Relaxation rate of a birth–death process with division

A count n = 0, 1, 2, … rises by one at rate b(n) = 12 + 6n (inflow + division) and falls by one at rate d(n) = 2n(n + 1) (recombination with an excess partner). Bound the generator's gap Δ, with no cut-off on n.

Bounds are rounded outwards (lower ones down, upper ones up), and the constant B in Hardy's inequality is rounded up. Percentages come from the printed bounds.

For any observable f, the differences f(n+1) − f(n) decay under a tridiagonal matrix whose row n is −d(n), a(n) = b(n) + d(n+1), −b(n+1). Constants drop out, so its lowest level is Δ. A positive trial vector with successive ratios v(n) gives Chen's Barta-type bound Δ ≥ inf κ(n), κ = a(n) − d(n)/v(n−1) − b(n+1)v(n).
With v = 1, κ = 4n − 2, and runs −2, 2, 6, 10, 14, 18, …. Its least value is at n = 0, and gives no bound.

From π(n+1)/π(n) = b(n)/d(n+1), the equilibrium π runs 0.050, 0.149, 0.224, 0.224, 0.168, 0.101, 0.050, 0.022, 0.0081, 0.0027, …, with median 3. Hardy's inequality gives Δ ≥ 1/(4B), where B is the largest product of a tail's probability and the resistance Σ1/(πb) between it and the median. From the unrounded π, the largest on each side are 0.0498 × 2.23 for n ≤ 0 and 0.185 × 0.314 for n ≥ 5. So Δ ≥ 1/(4 × 0.112) ≥ 2.23.

To force κ ≥ x, take p(n) = b(n+1)v(n) from the pivots p(n) = a(n) − x − b(n)d(n)/p(n−1):
n | b | d | a | p at x = 7.6, rounded down | at 7.7, up
0 | 12 | 0 | 16 | 8.4 | 8.3
1 | 18 | 4 | 30 | 13.8 | 13.7
2 | 24 | 12 | 48 | 19.5 | 19.3
3 | 30 | 24 | 70 | 25.4 | 25
4 | 36 | 40 | 96 | 31.7 | 30.7
5 | 42 | 60 | 126 | 38.9 | 36.3
6 | 48 | 84 | 160 | 48.7 | 41.3
7 | 54 | 112 | 198 | 66.2 | 43.9
8 | 60 | 144 | 240 | – | 35.5
9 | 66 | 180 | 286 | – | −56.3
As p(7) ≥ b(8), continue with v = 1. Then κ(8 + j) − 7.6 ≥ 4j + 22.4 ≥ 0, so Δ ≥ 7.6. The pivot −56.3 shows that a finite block has a level at or below 7.7, so Δ ≤ 7.7.

The same two tests, with x optimized:
pivots kept | tail v | Δ ≥ | Δ ≤ | width over the best upper bound | seconds
2 | 1 | 1.15 | 12.1 | 143% | 0.03
4 | 1 | 5.76 | 9.05 | 43% | 0.03
6 | 1 | 7.40 | 8.01 | 8.0% | 0.02
7 | 1 | 7.582 | 7.81 | 3.0% | 0.02
9 | 1 | 7.6564 | 7.680 | 0.31% | 0.02
11 | 1 | 7.66213 | 7.6639 | 0.023% | 0.02
13 | 1 | 7.66245 | 7.66255 | 0.0013% | 0.02

So 7.66245 ≤ Δ ≤ 7.66255, a width of 0.0013% of the upper bound. Hardy reaches 29% of that bound. The test function n has ⟨b⟩/Var n ≈ 30.0/3.00, about 1.31 times that bound (uncertified).